Band minimum with Rashba spin–orbit coupling, in a square lattice with plane group p4mm

A spin-½ particle in the infinite plane has H = p² + 1.5 p₁σy − 1.5 p₂σx + V, where p₁ and p₂ are the components of −i∇ along ∇x and across it (on the side of ∇y), and

V = −0.6 C₁ − 0.8 C₂ + 0.6 C₃
C₁ = cos x + cos y
C₂ = cos x cos y
C₃ = cos 2x cos y + cos x cos 2y

Lengths are in units of a/2π and energies of (2πħ/a)²/2m, for a square of side a. Reciprocal vectors G = (h, j) have integer entries, and |G|² = h² + j². Bound its least energy E₁ over all Bloch vectors.

Bounds are rounded outwards (lower ones down, upper ones up), and squared distances are rounded up. Percentages come from the printed numbers.

Term by term V ≥ −(0.6×2 + 0.8×1 + 0.6×2) = −3.2, and subdividing the cell proves V ≥ v = −1.34. First bound E₀, the least energy of p² + V, whose eigenfunction is positive and so fully symmetric.

function | t = p² | mean square
f₁ = 1 | 0 | 1
f₂ = cos x + cos y | 1 | 1
f₃ = cos x cos y | 2 | 1/4
f₄ = cos 2x + cos 2y | 4 | 1
f₅ = cos 2x cos y + cos x cos 2y | 5 | 1/2
f₆ = cos 2x cos 2y | 8 | 1/4
f₇ = cos 3x cos y + cos x cos 3y | 10 | 1/2

C₁f₁ = f₂
C₂f₁ = f₃
C₃f₁ = f₅
Vf₁ = −0.6 f₂ − 0.8 f₃ + 0.6 f₅
C₁f₂ = f₁ + 2 f₃ + (1/2) f₄
C₂f₂ = (1/2) f₂ + (1/2) f₅
C₃f₂ = f₃ + (1/2) f₄ + f₆ + (1/2) f₇
Vf₂ = −0.6 f₁ − 0.4 f₂ − 0.6 f₃ − 0.4 f₅ + 0.6 f₆ + 0.3 f₇

Orthogonal to f₁ and f₂, p² + V ≥ t + v ≥ 2 − 1.34 = 0.66. So E = −0.586 is a lower bound if the Schur complement of p² + V − E on f₁ and f₂ is nonnegative. Each other function lowers that by at most the product of its couplings over t + v − E, which leaves [[a, b], [b, c]], with
a = 0.586 − 0.16/1.246 − 0.18/4.246 ≥ 0.4151
c = 1.186 − 0.09/1.246 − 0.08/4.246 − 0.09/7.246 − 0.045/9.246 ≥ 1.0776
|b| = |−0.6 − 0.12/1.246 + 0.12/4.246| ≤ 0.6681
As a > 0 and ac ≥ b², E₀ ≥ −0.586. From above, f₁ + u f₂ has energy (−1.2 u + 0.6 u²)/(1 + u²), and u = 0.62 gives E₀ ≤ −0.370. More functions give −0.4814 ≤ E₀ ≤ −0.4813.

Without V the least energy is min [p² − 1.5 |p|] = −0.5625, so E₁ ≥ −1.903. Multiplying the minimizing spinor plane wave by that eigenfunction gives E₁ ≤ E₀ − 0.5625 ≤ −1.043. Completing squares, H = (p₁ + 0.75σy)² + (p₂ − 0.75σx)² − 1.125 + V. A gauge field, even a matrix one, can't bring the kinetic energy below that of the spinor's modulus, so this diamagnetic inequality gives E₁ ≥ E₀ − 1.125 ≥ −1.607. Or give a share s of p² to the spin terms and the rest to V, and add the two parts' least energies. These rows include the best of s = 0.1, 0.2, …, 0.9:

s | spin part ≥ | lattice part ≥ | E₁ ≥
0.6 | −0.938 | −0.777 | −1.715
0.8 | −0.704 | −0.929 | −1.633

V's symmetries, with the spin turned to match, and time reversal leave 1/8 of the zone, a triangle with corners Γ = (0, 0), X = (1/2, 0) and M = (1/2, 1/2). Keep 138 spinor waves, and use H ≥ p² − 1.5 |p| − 1.34 on the rest, with |p| ≥ |G| − max |k|, in a Schur complement at energy 0.5, to get a lower matrix. Cut the domain into cells, and let μ be the lower matrix's least eigenvalue at k, which is at most the lowest band there. For any point c, μ − |k − c|² is concave in k, so its least value at the corners bounds the whole cell. With rounded entries, eight triangles give E₁ ≥ −1.303:

corners | μ there | c | squared distance to c | least difference
Γ, (1/4, 0), (1/8, 1/8) | −1.263, −1.276, −1.274 | (0.15, 0.02) | 0.023, 0.011, 0.012 | −1.287
(1/8, 1/8), (1/4, 0), (1/4, 1/4) | −1.274, −1.276, −1.284 | (0.25, 0.14) | 0.016, 0.020, 0.013 | −1.297
(1/4, 0), (3/8, 1/8), (1/4, 1/4) | −1.276, −1.281, −1.284 | (0.25, 0.14) | 0.020, 0.016, 0.013 | −1.297
(1/4, 0), X, (3/8, 1/8) | −1.276, −1.272, −1.281 | (0.37, 0.03) | 0.016, 0.018, 0.010 | −1.292
(1/4, 1/4), (3/8, 1/8), (1/2, 1/4) | −1.284, −1.281, −1.286 | (0.38, 0.25) | 0.017, 0.016, 0.015 | −1.301
(1/4, 1/4), (1/2, 1/4), (3/8, 3/8) | −1.284, −1.286, −1.289 | (0.38, 0.27) | 0.018, 0.015, 0.012 | −1.302
(3/8, 1/8), X, (1/2, 1/4) | −1.281, −1.272, −1.286 | (0.49, 0.15) | 0.014, 0.023, 0.011 | −1.297
(3/8, 3/8), (1/2, 1/4), M | −1.289, −1.286, −1.285 | (0.49, 0.37) | 0.014, 0.015, 0.017 | −1.303

Ritz's value at about (0.383, 0.383), found by the bisection below, gives E₁ ≤ −1.288413. The slack is the distance to the best upper bound, as a share of E₀ − E₁ ≈ 0.807. Now bisect the worst cell repeatedly, each half keeping its parent's bound if that is better. Here the corner values and distances aren't rounded.

method | E₁ ≥ | slack | time
diamagnetic | −1.607 | 39% | –
sharing, s = 0.8 | −1.633 | 43% | –
one triangle | −1.399 | 14% | 13 ms
eight triangles | −1.301 | 1.6% | 0.2 s
30 triangles | −1.2900 | 0.20% | 0.6 s
120 triangles | −1.288450 | 0.0046% | 2.6 s

So −1.288450 ≤ E₁ ≤ −1.288413. At Γ the band is at least −1.263, so the minimum isn't there. The spin terms gain between 1.43 and 1.44 times what they do without V. At other couplings:

spin–orbit terms times | E₀ − E₁ | without V | a near-best k
0.5 | [0.231, 0.232] | 0.141 | (0.34, 0.34)
1 | [0.807, 0.808] | 0.563 | (0.38, 0.38)
1.5 | [1.597, 1.598] | 1.266 | (0.03, 0)